7 repelling beads joined by 10 springs

Classical beads a to g move in three dimensions. Each of the springs ab, ae, bc, bf, bg, cd, de, dg, ef, fg has the energy r²/2, and each of the 21 pairs of beads adds 1/r, r being their distance. Springs can cross. Enclose the lowest energy E₀.

Bounds are rounded outwards (lower ones down, upper ones up), the best c down, and energies in other dimensions up. Gaps come from the printed bounds.

For any w > 0, 1/r ≥ m(w) − wr²/2 with m = (3/2)w^(1/3), and equality at w = 1/r³. Giving each pair a weight w leaves Σ m(w) plus a quadratic form in the positions, with the matrix Ω = L − L(w), where L is the springs' graph Laplacian and L(w) that of the weights. So Ω ⪰ 0 proves E₀ ≥ Σ m(w).

Equal weights. The degrees are 2, 4, 2, 3, 3, 3, 3, and det(λ − L) = λ(λ − 2)(λ² − 8λ + 14)(λ³ − 10λ² + 30λ − 26). Its lowest nonzero root, 1.5188, must cover the eigenvalue 7w of L(w), so w = 0.2169 (rounded down) and E₀ ≥ 18.92.

Paths. There are 10, 11 pairs at graph distances D = 1, 2. Try w = c/D³. By Cauchy–Schwarz a pair's r² is at most D times the sum of r² along a shortest path, so it loads each spring there by c/D², shared equally among such paths. The loads, divided by c, are
ab bc de: 1 + 3/4 = 1.75
ae bf bg cd dg ef: 1 + 2/4 = 1.5
fg: 1 + 1/4 = 1.25
Loads up to 1 keep Ω ⪰ 0, so c ≈ 0.5714. The unrounded c gives m ≈ 1.2447, 0.6224 and E₀ ≥ 19.29. Testing Ω directly allows c = 0.6891, for 20.53.

Free weights. E is convex in the Gram matrix of the beads, so its minimum in 6 dimensions is easy to find, and its unrounded distances give the best w, here rounded down.
pairs | D | r | w | m
ab bc | 1 | 1.283 | 0.473 | 1.1687
ae cd | 1 | 1.183 | 0.604 | 1.2680
bf bg | 1 | 1.168 | 0.628 | 1.2845
de | 1 | 1.324 | 0.43 | 1.1322
dg ef | 1 | 1.191 | 0.591 | 1.2588
fg | 1 | 1.049 | 0.867 | 1.4303
ac | 2 | 2.092 | 0.109 | 0.7165
ad ce | 2 | 2.042 | 0.117 | 0.7336
af cg | 2 | 1.614 | 0.237 | 0.9283
ag cf | 2 | 2.191 | 0.0951 | 0.6847
bd be | 2 | 1.477 | 0.31 | 1.0152
df eg | 2 | 1.676 | 0.212 | 0.8944
Ω has the diagonal 0.365, 1.178, 0.365, 0.736, 0.736, 0.37, 0.37, and exact elimination finds only the positive pivots 0.365, 0.417, 0.005, 0.140, 0.003, 0.008. So E₀ ≥ 21.751. Weights of 14 digits (<0.01 s) give 21.761541, and with the best of 150 descents in 3D,
21.761541 ≤ E₀ ≤ 21.761542.

Relative to the upper bound, the gap is 13% with equal weights, 11% with paths, 5.7% with the best c and under 0.0001% with free weights. The relaxed optimum spans 3 dimensions (numerically), with Σx² = 3.61, 2.36, 1.45 along its principal axes. The best energies found in 1D (26.2106) and in 2D (22.5948) obey the same bound.